Three-photon Rabi model with a Kerr term: can a converged truncation be trusted?

A doublet (σz = ±1, σ₊ = σ₋† = |↑⟩⟨↓|) couples to an untruncated oscillator a. In units of a's quantum,
H = a†a + σz + 0.0006a†²a² + 0.02(a³ + a†³)(σ₊ + σ₋).
Among the states that H connects to |0,↓⟩ (no quanta), the lowest level seems to settle when a few are kept. Is that plateau the sector's ground energy?

Bounds are rounded outwards (lower ones down, upper ones up). Gaps and percentages come from the printed numbers, and the percentage for the plateau is rounded up.

a³σ₊ annihilates |0,↓⟩, and a†³σ₊ and a†³σ₋ alternately generate |0,↓⟩, |3,↑⟩, |6,↓⟩, |9,↑⟩, |12,↓⟩, …. In this chain d(n) = ⟨n|H|n⟩ and β(n) = ⟨n−1|H|n⟩², counting sites from 0.
|6j,↓⟩: d(2j) = 6j − 1 + 0.0006(6j)(6j−1) = 0.0216j² + 5.9964j − 1, β(2j) = 0.0004(6j)(6j−1)(6j−2).
|6j+3,↑⟩: d(2j+1) = (6j+3) + 1 + 0.0006(6j+3)(6j+2) = 0.0216j² + 6.018j + 4.0036, β(2j+1) = 0.0004(6j+3)(6j+2)(6j+1).
Thus d = −1, 4.0036, 5.018, 10.0432, 11.0792, 16.126, 17.1836, 22.252, … and β = 0, 0.0024, 0.048, 0.2016, 0.528, 1.092, 1.9584, 3.192, ….

Cut after sites 1, 2, 3, 4, 6 and 8, the chain gives the upper bounds −1.00047960, −1.00048037, −1.00048037, −1.00048037, −1.00048037 and −1.00048037.

Further along, a flat wave of alternating sign has about this energy:
n | (d(n) + d(n+1))/2 | β(n+1) | β(n+2) | mean d minus both √β
2 | 7.5306 | 0.2016 | 0.528 | 6.35
4 | 13.6026 | 1.092 | 1.9584 | 11.2
10 | 32.0778 | 13.0944 | 17.136 | 24.3
20 | 63.7338 | 95.3064 | 109.824 | 43.5
40 | 130.2858 | 726.2904 | 781.2 | 75.4
100 | 355.8618 | 11017.3224 | 11348.928 | 144
200 | 818.2218 | 87266.6424 | 88577.808 | 225
400 | 2066.9418 | 694661.2824 | 699875.568 | 397

For any weight q > 0, a link can lower the energy by at most qψ(n)² + (β/q)ψ(n−1)², by a completed square. So H ≥ diag R, with R(n) = d(n) − q(n) − β(n+1)/q(n+1) and q(0) = 0. The weights q(2j) = 0.0005(6j)(6j−1) and q(2j+1) = 0.0005(6j+3)(6j+2) give
R(2j) = 0.0216j² + 5.9964j − 1 − 0.0005(6j)(6j−1) − 0.8(6j+1) = 0.0036j² + 1.1994j − 1.8,
R(2j+1) = 0.0216j² + 6.018j + 4.0036 − 0.0005(6j+3)(6j+2) − 0.8(6j+4) = 0.0036j² + 1.203j + 0.8006.
So the lowest energy is E ≥ R(0) = −1.8.

Now keep up to 5 sites exact. Beyond site 4, R(n) ≥ R(6) = 1.8306 ≥ x = −1.0005, so there the pivots of H − x, eliminated inwards by p(n) = d(n) − x − β(n+1)/p(n+1), are at least q(n). From q(5) = 0.105, rounding down:
p(4): 12.0797 − 1.092/0.105 → 1.6797
p(3): 11.0437 − 0.528/1.6797 → 10.72935
p(2): 6.0185 − 0.2016/10.72935 → 5.99971
p(1): 5.0041 − 0.048/5.99971 → 4.99609
p(0): 0.0005 − 0.0024/4.99609 → 0.00001
All are positive, so E ≥ −1.0005. Each row below is a separate certificate, whose pivots keep more digits than the worked ones. With S = d(0) − E ≈ 4.80e-4:
last site kept | lower (pivots) | upper (chain cut there) | gap/S | time
1 | −1.00133 | −1.00047 | 1.8 | 5 ms
2 | −1.000491 | −1.000480 | 0.023 | 4 ms
3 | −1.0004803828 | −1.0004803765 | 1.3e-5 | 5 ms
4 | −1.0004803767 | −1.0004803765 | 4.2e-7 | 5 ms

So the plateau is the lowest level, to within 0.002% of S. The last trial state peaks on site 0, |0,↓⟩, with ⟨a†a⟩ ≈ 2.89e-4 and ⟨σz⟩ ≈ −1.000 (uncertified). The first bound is short by 166567% of S.